Delsarte–Yudin bounds for 56 axes on ℝP³ with the Riesz repulsion 1/√r

N = 56 undirected axes in ℝ⁴ act as classical particles. Two at an angle θ have the distance r = sin θ. (As unit quaternions they are orientations of a rigid body, and θ is half the rotation angle.) The energy E sums 1/√r over all 1540 pairs, and E₀ is its minimum.

Bounds are rounded outwards (lower ones down, upper ones up). Gaps come from the printed bounds, and shares of the gap are rounded so that they add up.

With t = cos²θ, a pair has f(t) = 1/(1 − t)^(1/4). The zonal polynomials of ℝP³ are P₁ = (4t − 1)/3, P₂ = (16t² − 12t + 1)/5, P₃ = (64t³ − 80t² + 24t − 1)/7, P₄ = (256t⁴ − 448t³ + 240t² − 40t + 1)/9, P₅ = (1024t⁵ − 2304t⁴ + 1792t³ − 560t² + 60t − 1)/11, … By the addition theorem, each structure factor S_k = 1 + (1/28) Σ_pairs P_k(t) is a sum of squares. For h = Σ c_k P_k,
E = 1568 c₀ − 28 h(1) + Σ_pairs (f − h) + 28 Σ_(k≥1) c_k S_k,
so E₀ ≥ 1568 c₀ − 28 h(1) if h ≤ f and c₁, c₂, … ≥ 0.

Where should h touch f? The uniform moments are ⟨t^j⟩ = 1/4, 1/8, 5/64, 7/128, 21/512, … If S₁ to S_m vanished, a particle's 55 partners would have Σ t^j = 56⟨t^j⟩ − 1 = 13, 6, 27/8, 33/16, 83/64, … up to j = m. Rule m, the Gauss or Radau quadrature for these sums, puts w partners at each root t of a polynomial. As f's derivatives are nonnegative, its Hermite interpolant there is an h ≤ f. Each has c_k ≥ 0, and proves E₀ ≥ 28 Σ w f. The last column is the rule's own 1 + Σ w P_(m+1)(t), which no real configuration can make negative. All entries are calculated from the unrounded t and w.
m | polynomial | t (w) | f(t) | lower bound | S_(m+1)
1 | 55t − 13 | 0.236 (55) | 1.070 | 1647.4 | −9.4
2 | t(13t − 6) | 0 (26.83), 6/13 (28.17) | 1.000, 1.167 | 1672.00 | −5.5
3 | 184t² − 123t + 9 | 0.084 (38.24), 0.585 (16.76) | 1.022, 1.246 | 1678.98 | −2.8
4 | t(24t² − 20t + 3) | 0 (16.33), 0.196 (26.39), 0.637 (12.28) | 1.000, 1.056, 1.288 | 1680.626 | 0
The rule for m = 5 is the same. Rule 4 has S₆ = 5.7, S₇ = −2.1, S₈ = 0.85, S₉ = 1.0, S₁₀ = 1.2.

For an explicit h of degree 4, round the nodes to 0, 0.2, 0.2, 0.65, 0.65 (doubled where h is tangent). Calculated unrounded and shown to 6 decimals, f's divided differences are
order 0: 1, 1.057371, 1.057371, 1.300119, 1.300119
order 1: 0.286856, 0.330429, 0.539439, 0.928656
order 2: 0.217861, 0.464467, 0.864928
order 3: 0.379394, 0.889913
order 4: 0.785415
h = 1 + 0.286856t + 0.217861t(t − 0.2) + 0.379394t(t − 0.2)² + 0.785415t(t − 0.2)²(t − 0.65)
= 1 + 0.238039t + 0.301728t² − 0.445292t³ + 0.785415t⁴
= 1.10539 + 0.418108 P₁ + 0.227151 P₂ + 0.101629 P₃ + 0.027612 P₄.
Here f − h = t(t − 0.2)²(t − 0.65)² f⁽⁵⁾(ξ)/120 ≥ 0, h(1) = 1.87989 and E₀ ≥ 1680.61.

Rule 4 violates S₇ ≥ 0. Linear programs go further, with h ≤ f proved in interval arithmetic.
degree | k > 4 held at S_k ≈ 0 | nearest shells t (w) with w ≥ 0.01, uncertified | lower bound | next S_k ≤ −0.002 (k ≤ 18) | seconds
7 | 7 | 0.014 (19.57), 0.217 (23.56), 0.641 (11.87) | 1680.701 | S₈ = −1.2 | 0.03
8 | 7, 8 | 0.092 (12.52), 0.25 (17.72), 0.645 (11.52) | 1680.751 | S₁₁ = −0.022 | 0.03
11 | 7, 8, 11 | 0.092 (12.51), 0.25 (17.69), 0.645 (11.51) | 1680.751 | – | 0.05

The best of 1000 numerical descents has, numerically, 7 kinds of site, with t from 0 to 0.700. Its verified energy gives 1680.751 ≤ E₀ ≤ 1680.894. Random positions average 1713.77, so the correlation energy (the amount that the upper bound saves) is 32.88. Relative to the correlation energy, the gap is 102% at degree 1, 27% at 2, 5.8% at 3, 0.82% at 4, 0.59% at 7, 0.43% at 8 and 0.43% at 11.

Of the remaining gap of 0.143, Σ (f − h) supplies 46.8% (all shares are uncertified, and from unrounded values). Here the trial's pairs are assigned to the relaxed optimum's nearest shell in t:
r | partners, relaxed | partners, trial | share of gap
0.596 | 11.5 | 11.57 | 40.9%
0.866 | 17.7 | 17.36 | 5.4%
0.953 | 12.5 | 11.93 | 0.4%
1.000 | 13.3 | 14.14 | 0.1%
The S_k supply 53.2%. Forbidding P_k at degree 11 adds the last column to the relative gap. A 0 means zero within the solvers' tolerance.
k | c_k | relaxed S_k | trial S_k | share of gap | loss
1 | 0.416 | 0 | 0.00012 | 1.0% | 369%
2 | 0.222 | 0 | 0.00075 | 3.3% | 88%
3 | 0.0968 | 0 | 0.0048 | 9.1% | 24%
4 | 0.0254 | 0 | 0.041 | 20.4% | 5.0%
5 | 0 | 0.53 | 0.67 | 0% | 0
6 | 0 | 4.1 | 3.6 | 0% | 0
7 | 0.00318 | 0 | 0.22 | 13.6% | 0.38%
8 | 0.00184 | 0 | 0.10 | 3.8% | 0.15%
9 | 0 | 0.18 | 0.47 | 0% | 0
10 | 0 | 2.9 | 2.1 | 0% | 0
11 | 0.000145 | 0 | 0.71 | 2.0% | 0.00027%

No slack term can exceed the gap, so a ground state has every r ≥ 0.31 (by interval bounds on the last f − h; the trial's least is 0.547) and S₁ ≤ 0.143/(28c₁) ≤ 0.013.